Consistent marginals for the spin-1 Heisenberg sawtooth chain with a field along x

Each cell n ∈ ℤ has spins aₙ and bₙ of length 1 (ħ = 1), and

H = Σₙ [−aₙ·bₙ − bₙ·aₙ₊₁ + aₙ·aₙ₊₁ − aˣₙ − bˣₙ].

Bound the ground-state energy per cell, e, by requiring a cluster's density matrix to look translation invariant.

Gaps and percentages come from the printed, rounded numbers.

On the consecutive sites a₁, b₁, a₂, b₂, a₃ (written a₁…a₃), sharing each term equally among its copies gives

K = −(1/2) (a₁·b₁ + a₂·b₂ + b₁·a₂ + b₂·a₃ + bˣ₁ + bˣ₂) + (1/2) (a₁·a₂ + a₂·a₃) − (1/3) (aˣ₁ + aˣ₂ + aˣ₃),

whose translates add up to H. The lowest of the 243 levels of K is −3.38932. So e ≥ −3.3894 (bounds are verified and rounded outwards). Averaged over translations, the true state has the same reduced density matrix (marginal) on a₁b₁a₂ and a₂b₂a₃, and minimizing ⟨K⟩ under that condition raises the bound to −3.3334. To see what matters, each row below requires one more operator to have the same mean on all its copies in the cluster. Each was picked for its gain and simplicity, from up to 13 tried at that step.

operator | copies' means in the previous optimal density matrix | e ≥ | part of the full gain so far
aˣₙ | 0.78, 0.44, 0.78 | −3.3334 | 100%

The multipliers of these conditions add terms that cancel between translates. Rounded, they give the certificate

K′ = −0.5 a₁·b₁ − 0.5 a₂·b₂ − 0.5 b₁·a₂ − 0.5 b₂·a₃ + 0.5 a₁·a₂ + 0.5 a₂·a₃ − (1/6) aˣ₁ − (2/3) aˣ₂ − (1/6) aˣ₃ − 0.5 bˣ₁ − 0.5 bˣ₂.

The lowest of the 243 levels of K′ is −3.33333. So e ≥ −3.3334.

Matrix-product states of bond dimension χ give e ≤ −3.228 (χ = 2), −3.242 (χ = 4) and −3.244 (χ = 8 to 32). The best product state found has −3.125, so the correlation energy is about 0.119. The table's three lower bounds impose no condition, equal means for the terms of H, and equal marginals. The gap from the third to −3.244 is given relative to the correlation energy.

best cluster tried of each length | states | no condition | terms of H | marginals | gap | time
a₁b₁a₂ | 27 | −3.5 | −3.5 | −3.5 | 215% | 0.2 s
a₁…b₂ | 81 | −3.671 | −3.5 | −3.5 | 215% | 0.04 s
a₁…a₃ | 243 | −3.3894 | −3.3334 | −3.3334 | 75% | 0.7 s

Hence −3.3334 ≤ e ≤ −3.244. On a₁…a₃, operators outside H add nothing to the digits of −3.3334.

uncertified mean | optimum on 5 spins | trial state
aₙ·bₙ | 0.667 | 0.640
bₙ·aₙ₊₁ | 0.667 | 0.640
aₙ·aₙ₊₁ | −0.333 | −0.349
aˣₙ | 0.667 | 0.622
bˣₙ | 1.000 | 0.994

The optimum has entropy under 0.01 bits on a₁…a₃ but 0.92 on a₁b₁a₂, a drop that no translation-invariant state can have.

With coefficient g on O = aˣₙ + bˣₙ, equal marginals within a₁…a₃ and freshly optimized trial states with χ ≤ 16 give:

g | e ≥ | e ≤ | product state | gap | ⟨O⟩ at the optimum | in the trial state
−0.25 | −2.197 | −2.114 | −1.883 | 36% | 1.340 | 1.377
−0.5 | −2.543 | −2.471 | −2.281 | 38% | 1.443 | 1.471
−1 | −3.3334 | −3.244 | −3.125 | 75% | 1.667 | 1.616
−1.5 | −4.167 | −4.084 | −4.031 | 157% | 1.667 | 1.744
−2 | −5.000001 | −4.999999 | −5.000000 | too little correlation energy | 1.774 | 2.000